A sum of squares for the cluster model in a field on a graph of six sites and seven bonds

Each site has a spin ½ with Pauli matrices X, Y, Z, and a string is a product of these. Enclose the lowest eigenvalue E₀ of
  (a) H = −4X₁Z₂Z₃ − 4Z₁X₂Z₄ − 4Z₁X₃Z₅Z₆ − 4Z₂X₄Z₅Z₆ − Z₃Z₄X₅ − Z₃Z₄X₆ − Y₁ − Y₂ − 3Y₃ − 3Y₄ − 3Y₅ − 3Y₆
  (b) H = −4X₁Z₂Z₃ − 4Z₁X₂Z₄ − Z₁X₃Z₅Z₆ − Z₂X₄Z₅Z₆ − 4Z₃Z₄X₅ − 4Z₃Z₄X₆ − X₁ − X₂ − 2X₃ − 2X₄ − 3X₅ − 3X₆

Bounds are rounded outwards (lower ones down, upper ones up). Unless stated otherwise, percentages come from the rounded numbers as printed.

(a) Giving each term its own lowest eigenvalue, E₀ ≥ −32. The aim is to write the energy as a constant plus squares A†A, whose means cannot be negative. H is unchanged by the site permutations (5 6) and (1 2)(3 4). Average the ground state over the group that these generate, and write ≃ between operators that then have equal means. Then H ≃ −8X₁Z₂Z₃ − 8Z₁X₃Z₅Z₆ − 2Z₃Z₄X₅ − 2Y₁ − 6Y₃ − 6Y₅. In A†A, two strings with real coefficients leave a cross term only if they commute, and a relative factor i reverses that. Take
  A₁ = 5 − 4X₁Z₂Z₃ − Y₁ − 3Y₃ − iZ₁Z₃Z₅Z₆
    A₁†A₁ = 52 − 40X₁Z₂Z₃ − 10Y₁ − 30Y₃ + 8Y₁Z₂Z₅Z₆ + 6Y₁Y₃ − 2X₁Z₃Z₅Z₆ − 6Z₁X₃Z₅Z₆
  A₂ = 9 − 8Z₂X₄Z₅Z₆ − 4Y₆ − 2iZ₁X₂X₄ + iZ₃Z₄Z₅ − iZ₃Z₄Z₆ − 3iZ₂X₄Z₅X₆
    A₂†A₂ = 176 − 120Z₂X₄Z₅Z₆ − 120Y₆ − 32Z₁Y₂Z₅Z₆ − 16Z₂Z₃Y₄Z₆ + 16Z₂Z₃Y₄Z₅ − 8Z₃Z₄X₆ − 2Z₅Z₆ − 6Z₂Z₃Y₄Z₅Y₆ ≃ 176 − 120Z₁X₃Z₅Z₆ − 120Y₅ − 32Y₁Z₂Z₅Z₆ − 8Z₃Z₄X₅ − 2Z₅Z₆ − 6Z₁Y₃Z₄Y₅Z₆
  A₃ = 3Y₁ − 6Y₃ + 4iX₃Z₄X₅ − 2iZ₁Z₃Z₅Z₆
    A₃†A₃ = 65 − 36Y₁Y₃ + 12X₁Z₃Z₅Z₆ − 48Z₃Z₄X₅ − 24Z₁X₃Z₅Z₆ + 16Z₁Y₃Z₄Y₅Z₆
Let W = 12A₁†A₁ + 3A₂†A₂ + 2A₃†A₃, and compare it with the energy term by term:
operator | coefficient in W | in 60H
X₁Z₂Z₃ | 12·(−40) = −480 | −480
Z₁X₃Z₅Z₆ | 12·(−6) + 3·(−120) + 2·(−24) = −480 | −480
Z₃Z₄X₅ | 3·(−8) + 2·(−48) = −120 | −120
Y₁ | 12·(−10) = −120 | −120
Y₃ | 12·(−30) = −360 | −360
Y₅ | 3·(−120) = −360 | −360
Y₁Z₂Z₅Z₆ | 12·8 + 3·(−32) = 0 | 0
Y₁Y₃ | 12·6 + 2·(−36) = 0 | 0
X₁Z₃Z₅Z₆ | 12·(−2) + 2·12 = 0 | 0
Z₅Z₆ | 3·(−2) = −6 | 0
Z₁Y₃Z₄Y₅Z₆ | 3·(−6) + 2·16 = 14 | 0
1 | 12·52 + 3·176 + 2·65 = 1282 | 0
So 60H ≃ W − 1282 + 6Z₅Z₆ − 14Z₁Y₃Z₄Y₅Z₆. As ⟨W⟩ ≥ 0 and no string's mean exceeds 1 in size, E₀ ≥ (−1282 − 6 − 14)/60 = −217/10 = −21.7.

For an upper bound, start from the state with X₁Z₂Z₃ = Z₁X₂Z₄ = Z₃Z₄X₅ = Z₃Z₄X₆ = Z₁X₃Z₅Z₆ = Z₂X₄Z₅Z₆ = 1. With c = cos θ and s = sin θ, U = exp(iθG/2) has U†PU = cP + i·sPG if P anticommutes with G. Apply U in turn for
  G = Z₃Z₄Z₆, c₁ = 24/25, s₁ = −7/25
  G = Z₃Z₄Z₅, c₂ = 24/25, s₂ = −7/25
  G = X₁Z₂X₃, c₃ = 24/25, s₃ = 7/25
  G = Z₁X₂X₄, c₄ = 24/25, s₄ = 7/25
Only products of the fixed strings have nonzero means in the starting state, so ⟨X₁Z₂Z₃⟩ = c₃ = 24/25, ⟨Z₁X₂Z₄⟩ = c₄ = 24/25, ⟨Z₁X₃Z₅Z₆⟩ = c₁c₂c₃ = 13824/15625, ⟨Z₂X₄Z₅Z₆⟩ = c₁c₂c₄ = 13824/15625, ⟨Z₃Z₄X₅⟩ = c₂c₃c₄ = 13824/15625, ⟨Z₃Z₄X₆⟩ = c₁c₃c₄ = 13824/15625, ⟨Y₁⟩ = ⟨Y₂⟩ = 0, ⟨Y₃⟩ = s₃ = 7/25, ⟨Y₄⟩ = s₄ = 7/25, ⟨Y₅⟩ = −s₂ = 7/25, ⟨Y₆⟩ = −s₁ = 7/25. This gives ⟨H⟩ = −4·(24/25) − 4·(24/25) − 4·(13824/15625) − 4·(13824/15625) − 13824/15625 − 13824/15625 − 3·(7/25) − 3·(7/25) − 3·(7/25) − 3·(7/25) ≤ −19.8873.

Hence −21.7 ≤ E₀ ≤ −19.8873, a gap of 9.1% of the trial energy's depth below the spectrum's mean (at 0). Numerically (uncertified) E₀ ≈ −20.3424, so the lower bound has 75% of the slack. Of the unrounded lower bound's slack in the ground state, in shares rounded to add up, the squares in turn hold 15%, 24%, 51%, and the leftover terms 10%.

(b) Term by term, E₀ ≥ −30. Average as before. Then H ≃ −8X₁Z₂Z₃ − 2Z₁X₃Z₅Z₆ − 8Z₃Z₄X₅ − 2X₁ − 4X₃ − 6X₅. Take
  A₁ = 5Z₃Z₄X₅ + iZ₁X₂Y₄ − 2iZ₃Y₄X₅ − 4X₅X₆ − Z₁X₂Z₃X₅
    A₁†A₁ = 47 + 10Z₁X₂Z₃X₄X₅ − 20X₄ − 40Z₃Z₄X₆ − 10Z₁X₂Z₄ − 4Z₁X₂Z₃X₅ + 8Z₁X₂Z₃X₆ ≃ 47 + 10Z₁X₂Z₃X₄X₅ − 20X₃ − 40Z₃Z₄X₅ − 10X₁Z₂Z₃ + 4Z₁X₂Z₃X₅
  A₂ = 3 − 3X₁Z₂Z₃ − X₂ + iY₃Z₄X₆
    A₂†A₂ = 20 − 18X₁Z₂Z₃ − 6X₂ − 6X₁Z₂X₃Z₄X₆ ≃ 20 − 18X₁Z₂Z₃ − 6X₁ − 6Z₁X₂Z₃X₄X₅
  A₃ = 3 − Z₁X₃Z₅Z₆ − 3X₆
    A₃² = 19 − 6Z₁X₃Z₅Z₆ − 18X₆ ≃ 19 − 6Z₁X₃Z₅Z₆ − 18X₅
Let W = 3A₁†A₁ + 5A₂†A₂ + 5A₃²:
operator | in W | in 15H
X₁Z₂Z₃ | 3·(−10) + 5·(−18) = −120 | −120
Z₁X₃Z₅Z₆ | 5·(−6) = −30 | −30
Z₃Z₄X₅ | 3·(−40) = −120 | −120
X₁ | 5·(−6) = −30 | −30
X₃ | 3·(−20) = −60 | −60
X₅ | 5·(−18) = −90 | −90
Z₁X₂Z₃X₄X₅ | 3·10 + 5·(−6) = 0 | 0
Z₁X₂Z₃X₅ | 3·4 = 12 | 0
1 | 3·47 + 5·20 + 5·19 = 336 | 0
So 15H ≃ W − 336 − 12Z₁X₂Z₃X₅. Thus E₀ ≥ (−336 − 12)/15 = −116/5 = −23.2.

For an upper bound, take these blocks side by side (unnormalized, with Z = 1 on ↑):
  5|↑↑⟩ + 4|↑↓⟩ + 4|↓↑⟩ − 3|↓↓⟩ on sites 1 and 2, with ⟨X₁⟩ = ⟨Z₁⟩ = ⟨X₂⟩ = ⟨Z₂⟩ = 8/33, ⟨X₁Z₂⟩ = ⟨Z₁X₂⟩ = 32/33
  7|↑↑⟩ + |↑↓⟩ + |↓↑⟩ on sites 3 and 4, with ⟨X₃⟩ = ⟨X₄⟩ = 14/51, ⟨Z₃⟩ = ⟨Z₄⟩ = 49/51, ⟨Z₃Z₄⟩ = 47/51
  |↑↑⟩ + |↑↓⟩ + |↓↑⟩ + |↓↓⟩ on sites 5 and 6, with ⟨X₅⟩ = ⟨X₆⟩ = 1, ⟨Z₅Z₆⟩ = 0
A term's mean is the product of its parts' means in the blocks. This gives ⟨H⟩ = −4·(32/33)·(49/51) − 4·(32/33)·(49/51) − 4·(47/51) − 4·(47/51) − 8/33 − 8/33 − 2·(14/51) − 2·(14/51) − 3 − 3 ≤ −22.4087.

Hence −23.2 ≤ E₀ ≤ −22.4087, a gap of 3.5% of the trial energy's depth below the spectrum's mean (at 0). Numerically E₀ ≈ −22.8735, so the upper bound has 59% of the slack. The squares hold 39%, 46%, 6%, and the leftover terms 9%.